Exactly solvable pieces for the spin-3/2 Heisenberg model on a partly triangle-decorated triakis triangular lattice, J = (1, 1, −1/2)

Spins 3/2 sit on the infinite triakis triangular lattice with an extra site joined to both ends of each bond of one kind. Its 2D cell has six sites (A, B1, B2, C1 to C3), and A(1,0) is A shifted by (1,0) cells. Each cell's 15 bonds form three symmetry classes:
class 1, J₁ = 1: A–A(1,0), A–A(0,1), A–A(1,−1) (original bonds, making a connected net)
class 2, J₂ = 1: A–C1, A–C1(0,1), A–C2, A–C2(−1,1), A–C3, A–C3(−1,0) (making a connected net)
class 3, J₃ = −1/2: A–B1, A–B1(−1,0), A–B1(0,−1), A–B2, A–B2(1,0), A–B2(0,1) (original bonds, making a connected net)
H = Σ J Sᵢ·Sⱼ counts each bond once, with ħ = 1. Bound the ground-state energy per site, e.

Decimal bounds are rounded outwards (lower ones down, upper ones up). Gaps and percentages come from the printed numbers.

Let cₖ be the mean of ⟨S·S⟩ over class k. The classes have 1/2, 1 and 1 bonds per site, so e = (1/2)c₁ + c₂ − (1/2)c₃. An operator inequality on a small piece, averaged over its symmetry copies, constrains c₁, c₂ and c₃ in any state. Minimizing e under such constraints gives a lower bound. A piece's sites are numbered as listed, and a sum of spins shares its letter with its quantum number.

Single bonds allow −15/4 ≤ c₁, c₂, c₃ ≤ 9/4, so e ≥ −27/4, with the optimum c = (−15/4, −15/4, 9/4).

Stars.
(a) On the six-arm star {A, C1, C2, C3, C1(0,1), C3(−1,0), C2(−1,1)}, K = S₂+…+S₇ and T = S₁+K give S₁·K = (1/2)T(T+1) − (1/2)K(K+1) − 15/8, with minimum −15 at (K, T) = (9, 15/2) (next −27/2 at (8, 13/2), then −12 at (7, 11/2)). Its six bonds of class 2 give 6c₂ ≥ −15, which the last optimum's −45/2 violates.
(b) On the twelve-arm star {A, C1, C2, C3, A(1,0), A(−1,0), A(0,1), A(0,−1), C1(0,1), C3(−1,0), A(1,−1), A(−1,1), C2(−1,1)}, K = S₂+…+S₁₃ and T = S₁+K give S₁·K = (1/2)T(T+1) − (1/2)K(K+1) − 15/8, with minimum −57/2 at (K, T) = (18, 33/2) (next −27 at (17, 31/2), then −51/2 at (16, 29/2)). Its six class-1 and six class-2 bonds give 6c₁ + 6c₂ ≥ −57/2, which the last optimum's −45 violates.
By c₃ ≤ 9/4, (a) and (b), e = (1/2)(−c₃) + (1/12)(6c₂) + (1/12)(6c₁ + 6c₂) ≥ −9/8 − 5/4 − 19/8 = −19/4, now at c = (−9/4, −5/2, 9/4).

Simplices.
(c) On the triangle {A, C1, A(0,−1)}, T = S₁+S₂+S₃ gives S₁·S₂ + S₁·S₃ + S₂·S₃ = (1/2)T(T+1) − 45/8, with minimum −21/4 at T = 1/2 (next −15/4 at 3/2, then −5/4 at 5/2). Its bonds 1–3 (class 1) and 1–2, 2–3 (class 2) give c₁ + 2c₂ ≥ −21/4, which the last optimum's −29/4 violates.
By c₃ ≤ 9/4 and (c), e = (1/2)(−c₃) + (1/2)(c₁ + 2c₂) ≥ −9/8 − 21/8 = −15/4, now at c = (−7/4, −7/4, 9/4).

Complete multipartite pieces gain nothing, as c = (−7/4, −7/4, 9/4) still satisfies all 13 inequalities kept for these pieces, which aren't listed here.

Pieces with weighted inner bonds.
(d) On the triangle {C1, A, A(0,−1)}, K = S₂+S₃ and T = S₁+K give 2S₁·K + S₂·S₃ = T(T+1) − (1/2)K(K+1) − 15/2, with minimum −39/4 at (K, T) = (2, 1/2) and (3, 3/2) (next −31/4 at (1, 1/2), then −27/4 at (2, 3/2)). Its bonds 2–3 (class 1) and 1–2, 1–3 (class 2), counted with their weights, give c₁ + 4c₂ ≥ −39/4, which the last optimum's −35/4 satisfies.
(e) On the tetrahedron {B1, A, A(1,0), A(0,1)}, K = S₂+S₃+S₄ and T = S₁+K give −5S₁·K + 3(S₂·S₃ + S₂·S₄ + S₃·S₄) = −(5/2)T(T+1) + 4K(K+1) − 15/2, with minimum −45/2 at (K, T) = (3/2, 3) and (5/2, 4) (next −39/2 at (1/2, 2) and (7/2, 5), then −27/2 at (9/2, 6)). Its bonds 2–3, 2–4, 3–4 (class 1) and 1–2, 1–3, 1–4 (class 3), counted with their weights, give 9c₁ − 15c₃ ≥ −45/2, which the last optimum's −99/2 violates.
(f) On the tetrahedron {B1, A, A(1,0), A(0,1)}, K = S₂+S₃+S₄ and T = S₁+K give −7S₁·K + 3(S₂·S₃ + S₂·S₄ + S₃·S₄) = −(7/2)T(T+1) + 5K(K+1) − 15/4, with minimum −30 at (K, T) = (5/2, 4) and (7/2, 5) (next −27 at (3/2, 3) and (9/2, 6), then −21 at (1/2, 2)). Its bonds 2–3, 2–4, 3–4 (class 1) and 1–2, 1–3, 1–4 (class 3), counted with their weights, give 9c₁ − 21c₃ ≥ −30, which the last optimum's −63 violates.
By (d), (e) and (f), e = (1/4)(c₁ + 4c₂) + (1/72)(9c₁ − 15c₃) + (1/72)(9c₁ − 21c₃) ≥ −39/16 − 5/16 − 5/12 = −19/6, now at c = (−5/12, −7/3, 5/4).

Trial states give upper bounds.
Point the spins in a plane, with A at 0°, B1 at 15°, B2 at 345°, C1 at 150°, C2 at 150°, C3 at 180°, and turn them by 0° and 60° per cell along the two axes. Then c₁ = (3/4)cos 0° + (3/2)cos 60°, c₂ = (3/2)cos 150° + (3/4)cos 180° and c₃ = (3/2)cos 15° + (3/4)cos 45°, so e ≤ −2.2886.
Put C1, C2 and C3 down and A, B1 and B2 up in every cell. Then 0 of 3, 6 of 6 and 0 of 6 bonds are antiparallel, so c = (9/4, −9/4, 9/4) and e ≤ −9/4 = −2.25.
On each antiparallel bond, with i up and j down, now apply exp(−2iθ SˣᵢSʸⱼ), and write s = sin θ, u = cos θ. These gates commute, and a partner of spin S shortens a site's mean spin by u^(2S). Summing 2S over a site's partners gives m = 18 (A), 0 (B1, B2) and 6 (C1, C2, C3). With g = uᵐ⁻¹, a gated bond's ⟨S·S⟩ is multiplied by gᵢgⱼ + s(gᵢ + gⱼ), and any other's by u^(2S) for each partner that its ends don't share:
  c₁ = (9/4)u³⁰
  c₂ = −(9/4)u²² − (9/4)su⁵ − (9/4)su¹⁷
  c₃ = (9/4)u¹⁸
At s = 0.11, c ≈ (1.87446, −2.43125, 2.01651) and e ≤ −2.5022.

Each row keeps the pieces above it, except in the last column. Gaps run from the exact fractions above to the −2.5022 of the gated state, relative to its magnitude.
pieces added | inequalities kept for these pieces (the strongest for each left side) | e ≥ | gap | e ≥ from these and single bonds
single bonds | 6 | −6.7500 | 170% | −6.7500
stars | 7 | −4.7500 | 90% | −4.7500
simplices | 4 | −3.7500 | 50% | −3.7500
complete multipartite pieces | 13 | −3.7500 | 50% | −6.0000
pieces with weighted inner bonds | 238 | −3.1667 | 27% | −3.1667
The last column also rests on:
  2c₁ + 2c₂ ≥ −12, from equal weights on the square {A, A(1,0), C3, A(0,1)} (opposite corners first)
  for complete multipartite pieces, e = (1/2)c₂ + (1/2)(−c₃) + (1/4)(2c₁ + 2c₂) ≥ −15/8 − 9/8 − 3 = −6
Of the inequalities kept in all rows together, 255 aren't printed above, as no bound in the table needs them.

So −3.1667 ≤ e ≤ −2.5022. The gated state leaves slack 1.8995 in (d), 9.1225 in (e) and 4.5234 in (f). Multiplied by 1/4, 1/72 and 1/72, that is 71%, 19% and 9% of the gap of 0.6645 (99% in all, owing to rounding). With e ≤ −2.5022, single bonds and the lettered inequalities force −2.910 ≤ c₁ ≤ 2.246; −2.500 ≤ c₂ ≤ −1.170; c₃ ≥ −0.246.

Varying J₃ alone also uses:
  3c₁ − 9c₃ ≥ −27/2, from weights 1 (2–3, 2–4, 3–4) and −3 (1–2, 1–3, 1–4) on the tetrahedron {B1, A, A(1,0), A(0,1)}
The bound is then a broken line:
J₃ | optimal c | e ≥
−2 to −3/2 | (9/4, −5/2, 9/4) | −11/8 + (9/4)J₃
−3/2 to −7/6 | (3/4, −5/2, 7/4) | −17/8 + (7/4)J₃
−7/6 to −7/12 | (1/4, −5/2, 43/28) | −19/8 + (43/28)J₃
−7/12 to −5/12 | (−5/12, −7/3, 5/4) | −61/24 + (5/4)J₃
−5/12 to 0 | (−3/4, −9/4, 21/20) | −21/8 + (21/20)J₃